Lowest energy at 2/3 flux quantum per cell in an oblique lattice with plane group p2

A spinless charge in the infinite plane has H = (−i∇ − A)² + V, with

V = 0.1 C₁ − 0.1 C₂
C₁ = cos x
C₂ = cos(x − y)

The coordinates are the phases bᵢ·r of the cell's reciprocal basis, so ∇² = ∂x² + 0.5∂x∂y + 1.25∂y², with energies in units of ħ²b₁²/2m. Reciprocal vectors G = (h, j) have integer entries, and |G|² = h² + 0.5hj + 1.25j². Lengths are in units of 1/b₁. The field B = curl A is uniform, and B times the cell's area is 2π × 2/3. Bound the bottom E₀ of the spectrum.

Bounds are rounded outwards (lower ones down, upper ones up) unless marked ≈, and the factors exp(−X/2) and √(1 − exp(−X)) below are rounded up. Percentages come from the printed numbers.

The cell's area is 4π²/√1.1875, so B ≈ 0.11562339, and without V the Landau levels are (2n + 1)B. Term by term, V ≥ v = −(0.1×1 + 0.1×1) = −0.2. Hence E₀ ≥ B + v ≥ −0.0844. By the diamagnetic inequality, E₀ is also at least its value with no field, which plane waves put above −0.0079. To mix the two, let K = (−i∇ − A)² ≥ B and write H = 0.7K + (0.3K + V). The bracket is at least the bottom of −0.3∇² + V, which plane waves put above −0.0256. So E₀ ≥ 0.7B − 0.0256 ≥ 0.0553, better than either.

Let P project on the lowest Landau level. It turns a wave exp(iG·r) into exp(−X/2) times a unitary, with X = |G|²/2B. These are the waves of V and V²:

wave | G² | sum of coefficients' sizes ≤ | X | exp(−X/2) ≤
C₁ | 1 | 1 | 4.32 | 0.116
C₂ | 1.75 | 1 | 7.57 | 0.023
C₃ = cos y | 1.25 | 1 | 5.405 | 0.068
C₄ = cos 2x | 4 | 1 | 17.3 | 0.001
C₅ = cos(2x − y) | 4.25 | 1 | 18.4 | 0.001
C₆ = cos(2x − 2y) | 7 | 1 | 30.3 | 0.001

So ‖PVP‖ ≤ 0.1×0.116 + 0.1×0.023 = 0.0139. Each wave leaks out of the level with amplitude √(1 − exp(−X)), so the squared coupling to higher levels is at most (0.1×0.994 + 0.1×1)² ≤ 0.0398. It's also at most ‖PV²P‖, and
V² = 0.01 − 0.01 C₃ + 0.005 C₄ − 0.01 C₅ + 0.005 C₆
makes that at most 0.01 + 0.01×0.068 + 0.005×0.001 + 0.01×0.001 + 0.005×0.001 ≤ 0.0107. The two blocks of H are at least B − 0.0139 ≥ 0.10172 and 3B + v ≥ 0.14687. The 2×2 matrix with that diagonal and squared coupling 0.0107 gives E₀ ≥ 0.0184, which is no improvement. From above, the level's Gaussian state damps each wave by exp(−X). Centred at (1, 1)π, where C₁ ≈ −1.00 and C₂ ≈ 1.00, it gives E₀ ≤ 0.1143.

The unitaries for (1, 0) and (0, 1) commute up to exp(±2πi × 3/2), so they reduce to 2×2 clock and shift matrices, times phases exp(iθ₁) and exp(iθ₂). Now let P keep N levels. At each θ, Ritz's method gives an upper bound. Any E < (2N + 1)B + v is a lower one if no eigenvalue falls below it on subtracting [PV²P − (PVP)²]/[(2N + 1)B + v − E] (Schur). The best state's energy is stationary in θ, so a grid of half-spacing δ misses it by at most ½Σ|V(G)|(|h| + |j|)²δ² ≈ 0.250δ², an allowance that the lower bounds include.

N | (2N + 1)B + v | E₀ ≥ | E₀ ≤ | width/(B − E₀) | allowance for θ | time
1 | 0.15 | 0.0211 | 0.1039 | 400% | 0.0019 | 0.3 s
2 | 0.38 | 0.0713 | 0.1039 | 158% | 0.00021 | 1.2 s
4 | 0.84 | 0.0897 | 0.1008 | 54% | 0.00021 | 1.3 s
8 | 1.77 | 0.0944 | 0.0964 | 9.7% | 2.4×10⁻⁵ | 3.0 s
32 | 7.32 | 0.0949417 | 0.0949446 | 0.014% | 2.6×10⁻⁶ | 19 s

So 0.0949417 ≤ E₀ ≤ 0.0949446, and the lattice lowers the energy by between 0.0206787 and 0.0206817. At other fields:

flux quanta | B | E₀ | B − E₀
0 | 0 | [−0.0079, −0.0078] | [0.0078, 0.0079]
2/3 | 0.11562339 | [0.0949417, 0.0949446] | [0.0206787, 0.0206817]
1 | 0.17344 | [0.1359, 0.1361] | [0.0373, 0.0376]
2 | 0.34687 | [0.2862, 0.2863] | [0.0605, 0.0607]